Exactly solvable pieces for the spin-5/2 Heisenberg model on the kagome lattice

Spins 5/2 sit on the infinite kagome lattice (3.6.3.6). Its 2D cell has three sites (A1 to A3), and A2(0,1) is A2 shifted by (0,1) cells. Each cell's six bonds are equivalent, with J = 1: A1–A2, A1–A2(0,1), A1–A3, A1–A3(−1,1), A2–A3, A2–A3(−1,0).
H = Σ J Sᵢ·Sⱼ counts each bond once, with ħ = 1. Bound the ground-state energy per site, e.

Decimal bounds are rounded outwards (lower ones down, upper ones up). Gaps and percentages come from the printed numbers.

Let c be the mean of ⟨S·S⟩ over the bonds. There are 2 bonds per site, so e = 2c. An operator inequality on a small piece, averaged over its symmetry copies, constrains c in any state. Minimizing e under such constraints gives a lower bound. A piece's sites are numbered as listed, and a sum of spins shares its letter with its quantum number.

Single bonds allow −35/4 ≤ c ≤ 25/4, so e ≥ −35/2, with the optimum c = −35/4.

Stars.
(a) On the four-arm star {A1, A2, A3, A2(0,1), A3(−1,1)}, K = S₂+S₃+S₄+S₅ and T = S₁+K give S₁·K = (1/2)T(T+1) − (1/2)K(K+1) − 35/8, with minimum −55/2 at (K, T) = (10, 15/2) (next −25 at (9, 13/2), then −45/2 at (8, 11/2)). Its four bonds give 4c ≥ −55/2, which the last optimum's −35 violates.
By (a), e = (1/2)(4c) ≥ −55/4, now at c = −55/8.

Simplices.
(b) On the triangle {A1, A2, A3}, T = S₁+S₂+S₃ gives S₁·S₂ + S₁·S₃ + S₂·S₃ = (1/2)T(T+1) − 105/8, with minimum −51/4 at T = 1/2 (next −45/4 at 3/2, then −35/4 at 5/2). Its three bonds give 3c ≥ −51/4, which the last optimum's −165/8 violates.
By (b), e = (2/3)(3c) ≥ −17/2, now at c = −17/4.

Pieces with weighted inner bonds.
(c) On the bow tie {A1, A2, A3, A2(0,1), A3(−1,1)}, K = S₂+S₃, L = S₄+S₅, M = K+L and T = S₁+M give 6S₁·M + 5S₄·S₅ + 5S₂·S₃ = 3T(T+1) − 3M(M+1) + (5/2)L(L+1) + (5/2)K(K+1) − 455/4, with minimum −265/2 at (K, L, M, T) = (2, 2, 4, 3/2), (2, 3, 5, 5/2) and (3, 3, 6, 7/2) (next −255/2), up to swapping like groups of sites. Its six bonds, counted with their weights, give 34c ≥ −265/2, which the last optimum's −289/2 violates.
By (c), e = (1/17)(34c) ≥ −265/34, now at c = −265/68.

Trial states give upper bounds.
Point the spins in a plane, with A1 at 0°, A2 at 120°, A3 at 240° in every cell. Then c = (25/4)cos 120°, so e ≤ −25/4 = −6.25.
Put A3 down and A1 and A2 up in every cell. Then 4 of 6 bonds are antiparallel, so c = −25/12 and e ≤ −25/6 < −4.1666.
On each antiparallel bond, with i up and j down, now apply exp(−2iθ SˣᵢSʸⱼ), and write s = sin θ, u = cos θ. These gates commute, and a partner of spin S shortens a site's mean spin by u^(2S). Summing 2S over a site's partners gives m = 10 (A1, A2) and 20 (A3). With g = uᵐ⁻¹, a gated bond's ⟨S·S⟩ is multiplied by gᵢgⱼ + s(gᵢ + gⱼ), and any other's by u^(2S) for each partner that its ends don't share:
  c = (25/12)u¹⁰ − (25/6)u²⁸ − (25/6)su⁹ − (25/6)su¹⁹
At s = 0.08, c ≈ −2.4284 and e ≤ −4.8568.
Or isolate the tailed triangle {A2(0,1), A1, A1(0,1), A3(0,1)} and the bond {A2, A3}, repeated by (1,0) and (1,−2). Rotation-averaged ground states make all other bonds vanish. On {A2(0,1), A1, A1(0,1), A3(0,1)}, K = S₃+S₄, L = S₂+K and T = S₁+L give S₁·L + S₃·S₄ = (1/2)T(T+1) − (1/2)L(L+1) + (1/2)K(K+1) − 105/8, with minimum −39/2 at (K, L, T) = (2, 9/2, 2). So e ≤ (−39/2 − 35/4)/6 = −113/24 < −4.7083.

Each row keeps the pieces above it, except in the last column. Gaps run from the exact fractions above to the −25/4 of the coplanar state, relative to its magnitude.
pieces added | inequalities kept for these pieces (the strongest for each left side) | e ≥ | gap | e ≥ from these and single bonds
single bonds | 2 | −17.5000 | 180% | −17.5000
stars | 1 | −13.7500 | 120% | −13.7500
simplices | 1 | −8.5000 | 36% | −8.5000
pieces with weighted inner bonds | 2 | −7.7942 | 25% | −7.7942
Of the inequalities kept in all rows together, one isn't printed above, as no bound in the table needs it.

So −7.7942 ≤ e ≤ −6.2500.